Anticommuting sets for the XY model on a square pyramid

Each site has a spin ½ with Pauli matrices X, Y, Z, and a string is a product of these. Enclose the lowest eigenvalue E₀ of
  (a) H = X₁X₂ + X₁X₄ + 2X₁X₅ + X₂X₃ + 2X₂X₅ + X₃X₄ + 2X₃X₅ + 2X₄X₅ − 3Y₁Y₂ − 3Y₁Y₄ − 3Y₁Y₅ − 3Y₂Y₃ − 3Y₂Y₅ − 3Y₃Y₄ − 3Y₃Y₅ − 3Y₄Y₅
  (b) H = −4X₁X₂ − 4X₁X₄ − 3X₁X₅ − 4X₂X₃ − 3X₂X₅ − 4X₃X₄ − 3X₃X₅ − 3X₄X₅ − 2Y₁Y₂ − 2Y₁Y₄ − 4Y₁Y₅ − 2Y₂Y₃ − 4Y₂Y₅ − 2Y₃Y₄ − 4Y₃Y₅ − 4Y₄Y₅

Bounds are rounded outwards (lower ones down, upper ones up). Percentages come from the rounded numbers as printed.

(a) Giving each term its own lowest eigenvalue, E₀ ≥ −36. These terms anticommute:
  X₁X₂ with Y₁Y₄, Y₁Y₅, Y₂Y₃, Y₂Y₅
  X₁X₄ with Y₁Y₂, Y₁Y₅, Y₃Y₄, Y₄Y₅
  X₁X₅ with Y₁Y₂, Y₁Y₄, Y₂Y₅, Y₃Y₅, Y₄Y₅
  X₂X₃ with Y₁Y₂, Y₂Y₅, Y₃Y₄, Y₃Y₅
  X₂X₅ with Y₁Y₂, Y₁Y₅, Y₂Y₃, Y₃Y₅, Y₄Y₅
  X₃X₄ with Y₁Y₄, Y₂Y₃, Y₃Y₅, Y₄Y₅
  X₃X₅ with Y₁Y₅, Y₂Y₃, Y₂Y₅, Y₃Y₄, Y₄Y₅
  X₄X₅ with Y₁Y₄, Y₁Y₅, Y₂Y₅, Y₃Y₄, Y₃Y₅
A sum Σ aP of mutually anticommuting strings squares to Σ a², so it is at least −√(Σ a²). Splitting the terms into such groups,
  X₁X₂ − 3Y₂Y₃ ≥ −√(1 + 9) = −√10
  −3Y₁Y₂ + X₂X₃ ≥ −√(9 + 1) = −√10
  X₁X₄ − 3Y₃Y₄ ≥ −√(1 + 9) = −√10
  X₃X₄ − 3Y₄Y₅ ≥ −√(1 + 9) = −√10
  −3Y₁Y₄ + 2X₄X₅ ≥ −√(9 + 4) = −√13
  2X₁X₅ − 3Y₂Y₅ ≥ −√(4 + 9) = −√13
  2X₂X₅ − 3Y₃Y₅ ≥ −√(4 + 9) = −√13
  2X₃X₅ − 3Y₁Y₅ ≥ −√(4 + 9) = −√13
and E₀ ≥ −4√10 − 4√13 ≥ −27.0714.

Putting a = ⟨P⟩ gives Σ⟨P⟩² ≤ 1 on any such set. These inequalities can be added with weights, even where the sets overlap. The weighted sets
  2 × {X₂X₃, Y₁Y₂}
  2 × {X₁X₂, Y₂Y₃}
  1 × {X₁X₄, Y₁Y₂}
  1 × {X₃X₄, Y₂Y₃}
  1 × {X₃X₄, Y₁Y₄}
  1 × {X₁X₄, Y₃Y₄}
  2 × {X₁X₅, Y₁Y₄}
  2 × {X₃X₅, Y₃Y₄}
  3 × {X₂X₅, Y₁Y₅}
  2 × {X₃X₅, Y₂Y₅}
  1 × {X₄X₅, Y₂Y₅}
  3 × {X₄X₅, Y₃Y₅}
  2 × {X₁X₅, Y₄Y₅}
  1 × {X₂X₅, Y₄Y₅}
add up to 2⟨X₁X₂⟩² + 2⟨X₁X₄⟩² + 4⟨X₁X₅⟩² + 2⟨X₂X₃⟩² + 4⟨X₂X₅⟩² + 2⟨X₃X₄⟩² + 4⟨X₃X₅⟩² + 4⟨X₄X₅⟩² + 3⟨Y₁Y₂⟩² + 3⟨Y₁Y₄⟩² + 3⟨Y₁Y₅⟩² + 3⟨Y₂Y₃⟩² + 3⟨Y₂Y₅⟩² + 3⟨Y₃Y₄⟩² + 3⟨Y₃Y₅⟩² + 3⟨Y₄Y₅⟩² ≤ 24. By Cauchy–Schwarz, with each squared coupling divided by its coefficient in that sum,
  ⟨H⟩² ≤ 24·(1/2 + 1/2 + 4/4 + 1/2 + 4/4 + 1/2 + 4/4 + 4/4 + 9/3 + 9/3 + 9/3 + 9/3 + 9/3 + 9/3 + 9/3 + 9/3) = 720,
so E₀ ≥ −12√5 ≥ −26.8329.

For an upper bound, take these blocks side by side (unnormalized, with Z = 1 on ↑):
  |↑↑⟩ − i|↑↓⟩ − i|↓↑⟩ − |↓↓⟩ on sites 1 and 4, with ⟨X₁⟩ = ⟨X₄⟩ = ⟨X₁X₄⟩ = 0, ⟨Y₁⟩ = ⟨Y₄⟩ = −1, ⟨Y₁Y₄⟩ = 1
  5|↑↑↑⟩ − 4i|↑↑↓⟩ − 4i|↑↓↑⟩ − 4|↑↓↓⟩ − 4i|↓↑↑⟩ − 4|↓↑↓⟩ − 4|↓↓↑⟩ + 5i|↓↓↓⟩ on sites 2, 3 and 5, with ⟨X₂⟩ = ⟨X₃⟩ = ⟨X₅⟩ = 0, ⟨Y₂⟩ = ⟨Y₃⟩ = ⟨Y₅⟩ = −72/73, ⟨X₂X₃⟩ = ⟨X₂X₅⟩ = ⟨X₃X₅⟩ = −8/73, ⟨Y₂Y₃⟩ = ⟨Y₂Y₅⟩ = ⟨Y₃Y₅⟩ = 72/73
A term's mean is the product of its parts' means in the blocks. This gives ⟨H⟩ = −8/73 + 2·(−8/73) + 2·(−8/73) − 3·(−1)·(−72/73) − 3 − 3·(−1)·(−72/73) − 3·(72/73) − 3·(72/73) − 3·(−72/73)·(−1) − 3·(72/73) − 3·(−1)·(−72/73) = −1771/73 ≤ −24.2602.

Hence −26.8329 ≤ E₀ ≤ −24.2602, a gap of 11% of the trial energy's depth below the spectrum's mean (at 0). Numerically (uncertified) E₀ ≈ −24.6025, so the lower bound has 87% of the slack.

(b) Term by term, E₀ ≥ −52. Grouping the terms,
  −4X₁X₂ − 4Y₁Y₅ ≥ −√(16 + 16) = −4√2
  −2Y₁Y₂ − 3X₁X₅ ≥ −√(4 + 9) = −√13
  −4X₂X₃ − 4Y₂Y₅ ≥ −√(16 + 16) = −4√2
  −2Y₂Y₃ − 3X₂X₅ ≥ −√(4 + 9) = −√13
  −4X₁X₄ − 4Y₄Y₅ ≥ −√(16 + 16) = −4√2
  −4X₃X₄ − 4Y₃Y₅ ≥ −√(16 + 16) = −4√2
  −2Y₁Y₄ − 3X₄X₅ ≥ −√(4 + 9) = −√13
  −2Y₃Y₄ − 3X₃X₅ ≥ −√(4 + 9) = −√13
and E₀ ≥ −16√2 − 4√13 ≥ −37.0497.

The weighted sets
  3 × {X₂X₃, Y₁Y₂}
  3 × {X₁X₂, Y₂Y₃}
  2 × {X₁X₂, Y₁Y₄}
  1 × {X₃X₄, Y₁Y₄}
  2 × {X₂X₃, Y₃Y₄}
  1 × {X₁X₄, Y₃Y₄}
  4 × {X₂X₅, Y₁Y₅}
  2 × {X₃X₅, Y₁Y₅}
  2 × {X₃X₅, Y₂Y₅}
  4 × {X₄X₅, Y₂Y₅}
  4 × {X₃X₄, Y₃Y₅}
  2 × {X₁X₅, Y₃Y₅}
  4 × {X₁X₄, Y₄Y₅}
  2 × {X₁X₅, Y₄Y₅}
add up to 5⟨X₁X₂⟩² + 5⟨X₁X₄⟩² + 4⟨X₁X₅⟩² + 5⟨X₂X₃⟩² + 4⟨X₂X₅⟩² + 5⟨X₃X₄⟩² + 4⟨X₃X₅⟩² + 4⟨X₄X₅⟩² + 3⟨Y₁Y₂⟩² + 3⟨Y₁Y₄⟩² + 6⟨Y₁Y₅⟩² + 3⟨Y₂Y₃⟩² + 6⟨Y₂Y₅⟩² + 3⟨Y₃Y₄⟩² + 6⟨Y₃Y₅⟩² + 6⟨Y₄Y₅⟩² ≤ 36. By Cauchy–Schwarz,
  ⟨H⟩² ≤ 36·(16/5 + 16/5 + 9/4 + 16/5 + 9/4 + 16/5 + 9/4 + 9/4 + 4/3 + 4/3 + 16/6 + 4/3 + 16/6 + 4/3 + 16/6 + 16/6) = 6804/5,
so E₀ ≥ −36.8891.

For an upper bound, start from the uniform mixture with X₁X₂ = X₁X₄ = X₃X₅ = Y₃Y₅ = 1. With c = cos θ and s = sin θ, U = exp(iθG/2) has U†PU = cP + i·sPG if P anticommutes with G. Apply U in turn for
  G = X₂Y₃Z₅, c₁ = 3/5, s₁ = 4/5
  G = Z₃X₄Y₅, c₂ = 12/13, s₂ = 5/13
  G = X₃Y₄Z₅, c₃ = 24/25, s₃ = −7/25
  G = Z₁X₂Y₅, c₄ = 24/25, s₄ = −7/25
Only products of the fixed strings have nonzero means in the starting state, so ⟨X₁X₂⟩ = c₄ = 24/25, ⟨X₁X₄⟩ = ⟨X₃X₅⟩ = c₃c₄ = 576/625, ⟨X₁X₅⟩ = ⟨X₃X₄⟩ = s₁c₂c₃ + c₁s₂c₃ = 1512/1625, ⟨X₂X₃⟩ = s₁c₂ + c₁s₂ = 63/65, ⟨X₂X₅⟩ = s₁c₂c₃c₄ + c₁s₂c₃c₄ = 36288/40625, ⟨X₄X₅⟩ = s₁c₂c₄ + c₁s₂c₄ = 1512/1625, ⟨Y₁Y₂⟩ = ⟨Y₂Y₃⟩ = ⟨Y₂Y₅⟩ = 0, ⟨Y₁Y₄⟩ = s₃s₄ = 49/625, ⟨Y₁Y₅⟩ = −s₄ = 7/25, ⟨Y₃Y₄⟩ = −c₁c₂s₃ + s₁s₂s₃ = 112/1625, ⟨Y₃Y₅⟩ = c₁c₂ − s₁s₂ = 16/65, ⟨Y₄Y₅⟩ = −s₃ = 7/25. This gives ⟨H⟩ = −4·(24/25) − 4·(576/625) − 3·(1512/1625) − 4·(63/65) − 3·(36288/40625) − 4·(1512/1625) − 3·(576/625) − 3·(1512/1625) − 2·(49/625) − 4·(7/25) − 2·(112/1625) − 4·(16/65) − 4·(7/25) ≤ −29.6717.

Hence −36.8891 ≤ E₀ ≤ −29.6717, a gap of 24% of the trial energy's depth below the spectrum's mean (at 0). Numerically E₀ ≈ −32.0530, so the lower bound has 67% of the slack.